Which of P, Q, G, T1 and T2 are needed: 8 electrons in 8 orbitals of 1,3-pentadiene with its C2–C3–C4–C5 dihedral at 160°

1,3-pentadiene (C₅H₈, SMILES C=C/C=C/C, with its heavy atoms numbered from the left), turned about its C3–C4 bond so that the dihedral C2–C3–C4–C5 is 160° (from 180°). Bond lengths in Å: C1–C2, C3–C4 1.33; C4–H10 1.08. We keep 8 electrons in 8 localized RHF/6-31G orbitals, and freeze the other 30. Filled in the mean field: 1 = σ(C1–C2), 2 = σ(C4–H10), 3 = π(C3–C4), 4 = π(C1–C2). Empty: 5 = π*(C1–C2), 6 = π*(C3–C4), 7 = σ*(C4–H10), 8 = σ*(C1–C2).

H = Σ h_pq E_pq + ½ Σ (pq|rs)(E_pq E_rs − δ_qr E_ps), where E_pq = a_p†a_q + b_p†b_q, and a and b annihilate up and down electrons. Our bounds are for this finite model, defined by these rounded integrals, with h_pq = h_qp, (pq|rs) = (qp|rs) = (rs|pq) and all others zero. Repulsion integrals under 6 were replaced by their mean field. All energies are in millihartree.
h11 = −3352, h22 = −2740, h33 = −2404, h44 = −2530, h55 = −2305, h66 = −2148, h77 = −1831, h88 = −2050, h12 = 3, h13 = 1, h18 = 94, h23 = −17, h27 = −168, h28 = 9, h34 = −73, h35 = 40, h36 = 35, h45 = 152, h46 = 8, h56 = 55, h57 = −7, h58 = 2, h67 = −31, h68 = −2, h78 = 6
(11|11) = 759, (11|22) = 164, (11|33) = 221, (11|44) = 506, (11|55) = 515, (11|66) = 227, (11|77) = 162, (11|88) = 682, (22|22) = 690, (22|33) = 364, (22|44) = 167, (22|55) = 175, (22|66) = 397, (22|77) = 644, (22|88) = 169, (33|33) = 441, (33|44) = 220, (33|55) = 233, (33|66) = 456, (33|77) = 364, (33|88) = 224, (44|44) = 440, (44|55) = 454, (44|66) = 223, (44|77) = 166, (44|88) = 490, (55|55) = 493, (55|66) = 236, (55|77) = 173, (55|88) = 522, (66|66) = 495, (66|77) = 400, (66|88) = 229, (77|77) = 651, (77|88) = 167, (88|88) = 667
(14|14) = 61, (15|15) = 24, (18|18) = 146, (23|23) = 18, (26|26) = 25, (27|27) = 160, (34|34) = 8, (35|35) = 15, (36|36) = 134, (37|37) = 12, (45|45) = 134, (46|46) = 13, (48|48) = 26, (56|56) = 11, (58|58) = 41, (67|67) = 19
(11|27) = 8, (11|34) = 13, (11|35) = −44, (11|36) = 44, (11|46) = −51, (11|56) = 8, (22|18) = −20, (22|28) = −9, (22|34) = −14, (22|35) = 31, (22|36) = −110, (22|45) = −34, (22|46) = 36, (22|56) = −10, (33|18) = −27, (33|27) = 73, (33|35) = 39, (33|45) = −42, (33|46) = 35, (33|56) = 14, (44|27) = 9, (44|34) = 11, (44|35) = −37, (44|36) = 38, (44|46) = −38, (55|18) = −10, (55|27) = 10, (55|34) = 14, (55|35) = −41, (55|36) = 42, (55|45) = −12, (55|46) = −39, (55|56) = 8, (66|18) = −27, (66|27) = 90, (66|35) = 43, (66|45) = −41, (66|46) = 40, (66|56) = 14, (77|18) = −19, (77|28) = −8, (77|34) = −14, (77|35) = 32, (77|36) = −108, (77|45) = −33, (77|46) = 36, (77|56) = −10, (88|27) = 8, (88|34) = 13, (88|35) = −45, (88|36) = 43, (88|46) = −48, (88|56) = 7
(14|16) = −12, (14|38) = −6, (14|58) = 46, (15|48) = 25, (16|58) = −9, (18|34) = −17, (18|45) = 106, (18|56) = −22, (23|26) = −20, (23|37) = 12, (23|67) = −15, (26|37) = −15, (26|67) = 19, (27|34) = −6, (27|35) = 12, (27|36) = −37, (27|46) = 12, (34|36) = 22, (34|45) = −22, (34|56) = 7, (35|46) = 12, (36|46) = −8, (36|56) = 26, (37|67) = −14, (45|46) = −8, (45|56) = −25

We want the energy E of the lowest singlet to within 1.5. In which order should the standard conditions be added, and which make others redundant? The variational 2-RDM (two-electron reduced density matrix) lower bound, or bootstrap, is a semidefinite program. Its unknowns are the one- and two-body moments (expectation values), and it minimizes ⟨H⟩ under conditions that the true state meets. The moments that it finds, the minimizer, need not be those of any state. They can be taken real, and averaged over spin rotations. They obey the sum rules ⟨N⟩ = 8, ⟨E_pq N⟩ = 8⟨E_pq⟩ and ⟨S²⟩ = 0, with ⟨b_p†a_q S₊⟩ = 0 since S₊ = Σ a_p†b_p annihilates a singlet. The usual conditions are ⟨O†O⟩ ≥ 0 for every O that removes two electrons (the P condition), adds two (Q) or moves one (G), and each splits into a singlet and a triplet block by the spin of O. We start with Q alone. We leave aside doublet T2, which is by far the largest block. At each step we try several further conditions, and keep the cheapest that meets the target, or else the cheapest that gains at least two thirds as much as the best.

For orbital 1, say, α1 = a1†a1, β1 = b1†b1, α1′ = 1 − α1, n1 = E11, m1 = 2 − n1, S1 is its spin, and z1 and d1 project on zero and double occupation. A configuration lists the number of electrons in each orbital. The upper bound comes from a truncated configuration-interaction (CI) trial state, here multireference CISD (up to two electrons moved from 22220000, 22020200 or 22202000), at −13422.430. Its main configurations, with their weights rounded down, are 22220000 90.8%, 22020200 3.2%, 22202000 3.0%, 12211001 0.71%, 20220020 0.68%, 22111100 0.33%. We build several such states with the help of full CI, which is affordable here, and pick one with a small error. Full CI also guides the search, by showing how much is left to gain. Numbers are computed in floating point unless they are called proved. Proved bounds are rounded outwards. Unproved energies and gains can be off by 1 in their last digit, as we round them so that they add up. Working uses the printed numbers, an expectation value given without working uses the unrounded moments, and a 0 may be a small number rounded.

Step 1. Q alone gives −20002.118, which leaves a gap of 6579.688. We show a few of the moments, rounded, in units of 10⁻³. We mostly pick ones that differ a lot from the trial state's, or that a test below depends on.
moment | meaning | trial state | minimizer
d7 | σ*(C4–H10) doubly occupied | 7 | −2897
d8 | σ*(C1–C2) doubly occupied | 3 | −2998
n8 | electrons in σ*(C1–C2) | 13 | −1998
n7n8 | electrons in σ*(C4–H10) times electrons in σ*(C1–C2) | 0 | 15478
S7·S8 | spin correlation of σ*(C4–H10) and σ*(C1–C2) | 0 | −2922
E72 | an electron from σ(C4–H10) to σ*(C4–H10) | −2 | −602
E76 | an electron from π*(C3–C4) to σ*(C4–H10) | 3 | 189
Against the trial state, the minimizer changes the terms of H that move no electrons by −6572.88. Among the others, it saves most on moving an electron from σ(C4–H10) to σ*(C4–H10) (−169.74).

To find the numbered tests, we scan thousands of simple inequalities at the minimizer, and pick a few that it breaks, favouring short ones with a large estimated gain.

(1) This tests a diagonal element of P on σ*(C4–H10), with u = a7b7.
⟨u†u⟩ = ⟨α7β7⟩ = ⟨d7⟩ = −2897, which is impossible. The trial state gives 7.4.

(2) This tests the spins and occupations of σ*(C4–H10) and σ*(C1–C2) with the G operators u = a7†a8 and v = b7†b8.
⟨u†u⟩ = ⟨α7′α8⟩ = ⟨½ n8 − ¼ n7n8 − ⅓ S7·S8⟩ = ½(−1998) − ¼(15478) − ⅓(−2922) = −3894.5, which is already impossible
⟨v†v⟩ = ⟨β7′β8⟩ = ⟨½ n8 − ¼ n7n8 − ⅓ S7·S8⟩ = ½(−1998) − ¼(15478) − ⅓(−2922) = −3894.5, which is already impossible
⟨u†v⟩ = ⟨a7†b8†b7a8⟩ = ⟨−⅔ S7·S8⟩ = −⅔(−2922) = 1948
For O = u − v, ⟨O†O⟩ = −3894.5 + (−3894.5) − 2(1948) = −11685, which is impossible. The trial state gives 13.3.

Erdahl's T1 condition is ⟨O†O + OO†⟩ ≥ 0 for any sum O of products of three annihilators. The three-body terms cancel. T2 is like T1, but for products of a creator followed by two annihilators. Doublet or quartet limits O to that spin.
A condition's cost is its number of Lagrange multipliers: one for an equation or inequality, and r(r + 1)/2 for each spin block with r rows, which makes 6304 for P, Q and G. Its least eigenvalue is that of its matrix at the current minimizer, in the moments' units, with a row for each distinct product of operators. Its gain is the rise in the bound when we add it and solve again.
condition | cost | least eigenvalue | gain
singlet P | 666 | −3000 | 4947.847
triplet P | 406 | −1000 | 4420.001
singlet G | 2080 | −12000 | 6546.804
triplet G | 2080 | −6000 | 5511.589
doublet T1 | 14196 | −3000 | 6274.802
quartet T1 | 1596 | −1000 | 4416.085
quartet T2 | 25200 | −6000 | 6271.686
We keep triplet P, and the gap falls to 2159.687.

Step 2.
moment | meaning | trial state | minimizer
d7 | σ*(C4–H10) doubly occupied | 7 | −993
d8 | σ*(C1–C2) doubly occupied | 3 | −988
S5·S7 | spin correlation of π*(C1–C2) and σ*(C4–H10) | 0 | −2784
S6·S8 | spin correlation of π*(C3–C4) and σ*(C1–C2) | 0 | −2527
E63 | an electron from π(C3–C4) to π*(C3–C4) | 0 | 534

(3) This tests a diagonal element of T1 on σ(C4–H10) and σ*(C4–H10), with u = a2a7b7, writing (u,v) for ⟨u†v + vu†⟩.
(u,u) = ⟨α2α7β7 + α2′α7′β7′⟩ = ⟨½ m2 + d7 − ½ m2n7⟩ = ½(7) + (−993) − ½(14) = −996.5, which is impossible. The trial state gives 0.2.

(4) This tests a diagonal element of P on σ*(C1–C2), with u = a8b8.
⟨u†u⟩ = ⟨α8β8⟩ = ⟨d8⟩ = −988, which is impossible. The trial state gives 2.9.

condition | cost | least eigenvalue | gain
singlet P | 666 | −995 | 1355.700
singlet G | 2080 | −2968 | 2133.848
triplet G | 2080 | −1984 | 1422.346
doublet T1 | 14196 | −997 | 2117.969
quartet T1 | 1596 | −8.6 | 5.505
quartet T2 | 25200 | −1989 | 2078.000
The last addition has cut the gain of quartet T1 from 4416.085 to 5.505. We keep singlet G, and the gap falls to 25.839.

Step 3.
moment | meaning | trial state | minimizer
z2 | σ(C4–H10) empty | 8 | 16
m1n7 | holes in σ(C1–C2) times electrons in σ*(C4–H10) | 0 | 17
m3n5 | holes in π(C3–C4) times electrons in π*(C1–C2) | 11 | 85
n5n6 | electrons in π*(C1–C2) times electrons in π*(C3–C4) | 11 | 83
E72² | a pair from σ(C4–H10) to σ*(C4–H10) | −169 | −243
With K = n5 + n6 + n7 + n8 electrons excited, ⟨K(K − 1)⟩/⟨K⟩ would be 1 for double excitations alone. It is 1.09 in the trial state and 2.64 in the minimizer, whose excitations come in larger bunches.

(5) X = α1′ + β2′ + α4′ − β1′ − α2′ takes integer values, so X(X − 1) ≥ 0.
⟨½X(X − 1)⟩ = ⟨β1′ + α2′ − α1′β1′ − α1′α2′ + β1′α2′ + α1′β2′ − β1′β2′ + α1′α4′ − β1′α4′ − α2′β2′ − α2′α4′ + β2′α4′⟩ = 8 + 11 − 9 − 6 + 3 + 3 − 6 + 0 − 6 − 16 − 7 + 3 = −22, which is impossible. The trial state gives 2.6.

(6) This tests the amplitude for moving a pair from σ(C4–H10) to σ*(C4–H10) with the T1 operators u = a1a7b7 and v = a1a2b2.
(u,u) = ⟨α1α7β7 + α1′α7′β7′⟩ = ⟨½ m1 + d7 − ½ m1n7⟩ = ½(17) + 2 − ½(17) = 2
(v,v) = ⟨α1α2β2 + α1′α2′β2′⟩ = ⟨1 − ½ m1 − m2 + z2 + ½ m1m2⟩ = 1000 − ½(17) − 22 + 16 + ½(17) = 994
(u,v) = ⟨a7†b7†b2a2⟩ = ⟨½ E72²⟩ = ½(−243) = −121.5
For O = 9u + v, (O,O) = 81(2) + 994 + 18(−121.5) = −1031, which is impossible. The trial state gives 595.

condition | cost | least eigenvalue | gain
singlet P | 666 | −57 | 8.705
triplet G | 2080 | −43 | 16.140
doublet T1 | 14196 | −59 | 18.758
quartet T1 | 1596 | −7.0 | 4.152
quartet T2 | 25200 | −56 | 20.815
We keep triplet G, and the gap falls to 9.699.

Step 4. The unit is now 10⁻⁴.
moment | meaning | trial state | minimizer
z2 | σ(C4–H10) empty | 75 | 102
m2m4 | holes in σ(C4–H10) times holes in π(C1–C2) | 12 | 330
n5n6 | electrons in π*(C1–C2) times electrons in π*(C3–C4) | 107 | 492
E72² | a pair from σ(C4–H10) to σ*(C4–H10) | −1691 | −1896
E84² | a pair from π(C1–C2) to σ*(C1–C2) | −238 | −733
Against the trial state, the minimizer changes the terms of H that move no electrons by +13.09. Among the others, it saves most on moving a pair from σ(C4–H10) to σ*(C4–H10) (−3.28), then a pair from σ(C1–C2) to σ*(C1–C2) (−3.12), then a pair from π(C3–C4) to π*(C3–C4) (−2.52).
⟨K(K − 1)⟩/⟨K⟩ is 2.17, against 1.09 in the trial state.

(7) This tests the amplitude for moving two electrons from σ(C4–H10) and π*(C3–C4) to π(C3–C4) and σ*(C4–H10) with the T2 operators u = b2†a2a7 and v = b3†a2a6.
(u,u) = ⟨α2β2′α7 + α2′β2α7′⟩ = ⟨½ m2 − z2 + ⅔ S2·S7⟩ = ½(210) − 102 + ⅔(−6) = −1, which is already impossible
(v,v) = ⟨α2β3′α6 + α2′β3α6′⟩ = ⟨½ m2 − ¼ m2m3 − ¼ m2n6 + ¼ m3n6 + ⅓ S2·S3 + ⅓ S2·S6 + ⅓ S3·S6⟩ = ½(210) − ¼(129) − ¼(150) + ¼(1657) + ⅓(−4) + ⅓(3) + ⅓(16) = 454.5
(u,v) = ⟨−a7†b3†b2a6⟩ = ⟨−⅓ E32E76 − ⅙ E72E36⟩ = −⅓(306) − ⅙(−180) = −72
For O = 9u + v, (O,O) = 81(−1) + 454.5 + 18(−72) = −922.5, which is impossible. The trial state gives 106.

(8) This tests the amplitude for moving a pair from π(C1–C2) to π*(C1–C2) with the P operators u = a5b5, v = a8b8 and w = a4b4.
⟨u†u⟩ = ⟨α5β5⟩ = ⟨d5⟩ = 337
⟨v†v⟩ = ⟨α8β8⟩ = ⟨d8⟩ = 44
⟨w†w⟩ = ⟨α4β4⟩ = ⟨1 − m4 + z4⟩ = 10000 − 912 + 412 = 9500
⟨u†v⟩ = ⟨a8†b8†b5a5⟩ = ⟨½ E85²⟩ = ½(7) = 3.5
⟨u†w⟩ = ⟨a5†b5†b4a4⟩ = ⟨½ E54²⟩ = ½(−3636) = −1818
⟨v†w⟩ = ⟨a8†b8†b4a4⟩ = ⟨½ E84²⟩ = ½(−733) = −366.5
For O = 9u + 7v + 2w, ⟨O†O⟩ = 81(337) + 49(44) + 4(9500) + 126(3.5) + 36(−1818) + 28(−366.5) = −7816, which is impossible. The trial state gives 3330.

condition | cost | least eigenvalue | gain
singlet P | 666 | −287 | 2.312
doublet T1 | 14196 | −294 | 7.240
quartet T1 | 1596 | −16 | 0.574
quartet T2 | 25200 | −145 | 6.832
We keep doublet T1, and the gap falls to 2.459.

Step 5.
moment | meaning | trial state | minimizer
m1n8 | holes in σ(C1–C2) times electrons in σ*(C1–C2) | 185 | 205
m2n5 | holes in σ(C4–H10) times electrons in π*(C1–C2) | 12 | 155
n5n7 | electrons in π*(C1–C2) times electrons in σ*(C4–H10) | 12 | 153
S5·S8 | spin correlation of π*(C1–C2) and σ*(C1–C2) | −33 | −40
E81E54 | electrons from σ(C1–C2) to σ*(C1–C2) and from π(C1–C2) to π*(C1–C2) | −1506 | −1591
⟨K(K − 1)⟩/⟨K⟩ is 1.41, against 1.09 in the trial state.

(9) This tests the amplitude for moving an electron from π(C1–C2) to π*(C1–C2) with the T1 operators u = a1a4a8 and v = a1a5a8.
(u,u) = ⟨α1α4α8 + α1′α4′α8′⟩ = ⟨½ n8 + ¼ m1m4 − ¼ m1n8 − ¼ m4n8 + ⅓ S1·S4 + ⅓ S1·S8 + ⅓ S4·S8⟩ = ½(142) + ¼(93) − ¼(205) − ¼(96) + ⅓(−40) + ⅓(−44) + ⅓(19) ≈ −2.7, which is already impossible
(v,v) = ⟨α1α5α8 + α1′α5′α8′⟩ = ⟨½ m1 − ¼ m1n5 − ¼ m1n8 + ¼ n5n8 + ⅓ S1·S5 + ⅓ S1·S8 + ⅓ S5·S8⟩ = ½(144) − ¼(101) − ¼(205) + ¼(93) + ⅓(18) + ⅓(−44) + ⅓(−40) = −3.25, which is already impossible
(u,v) = ⟨−a5†a4α1′ + a5†a4α8⟩ = ⟨−⅙ E54m1 + ⅙ E54n8 − ⅙ E51E14 − ⅙ E84E58⟩ = −⅙(3) + ⅙(1) − ⅙(4) − ⅙(−1) ≈ −0.8
For O = u + v, (O,O) = −2.7 + (−3.25) + 2(−0.8) = −7.55, which is impossible. The trial state gives 0.2.

(10) This tests the spins and occupations of σ(C1–C2), π*(C1–C2) and σ*(C1–C2) with the T2 operators u = b8†a5a8 and v = b1†a1a5.
(u,u) = ⟨α5α8β8′ + α5′α8′β8⟩ = ⟨½ n8 − d8 + ⅔ S5·S8⟩ = ½(142) − 33 + ⅔(−40) ≈ 11.3
(v,v) = ⟨α1β1′α5 + α1′β1α5′⟩ = ⟨½ m1 − z1 + ⅔ S1·S5⟩ = ½(144) − 34 + ⅔(18) = 50
(u,v) = ⟨a1†b8†b1a8⟩ = ⟨−⅔ S1·S8⟩ = −⅔(−44) ≈ 29.3
For O = 2u − v, (O,O) = 4(11.3) + 50 − 4(29.3) = −22, which is impossible. The trial state gives 1.3.

condition | cost | least eigenvalue | gain
singlet P | 666 | −15 | 0.180
quartet T1 | 1596 | −5.1 | 0.408
quartet T2 | 25200 | −8.5 | 0.501
We keep quartet T1, and the gap falls to 2.051.

We stop here, at our limit of five steps.

The bound falls short of the target.

T2′ extends T2 by letting each of its two squares add its own single annihilators, on any of the same orbitals, to O.
We are left with singlet Q, triplet Q, triplet P, singlet G, triplet G, doublet T1 and quartet T1, which cost 21430 and leave 2.051. For comparison, P, Q and G leave 7.387, and all nine blocks leave 1.690. Adding all of T2′ to those, at a cost of 164856, would leave 0.885.

For the conditions that we kept, the Lagrange multipliers write H as a constant plus terms with nonnegative expectation values (a sum-of-squares certificate, too long to print). Rounding them and the trial state, checking in exact arithmetic and rounding the result outwards proves −13424.482 ≤ E ≤ −13422.430.
Evaluating the certificate in the trial state shows where the remaining gap is, rounded so as to add up: 0.059 in singlet Q, 0.008 in triplet P, 0.930 in singlet G, 0.452 in triplet G, 0.591 in doublet T1 and 0.011 in quartet T1. The other condition has under 0.001. Full CI gives −13423.210, so 0.780 of the gap is the trial state's own error.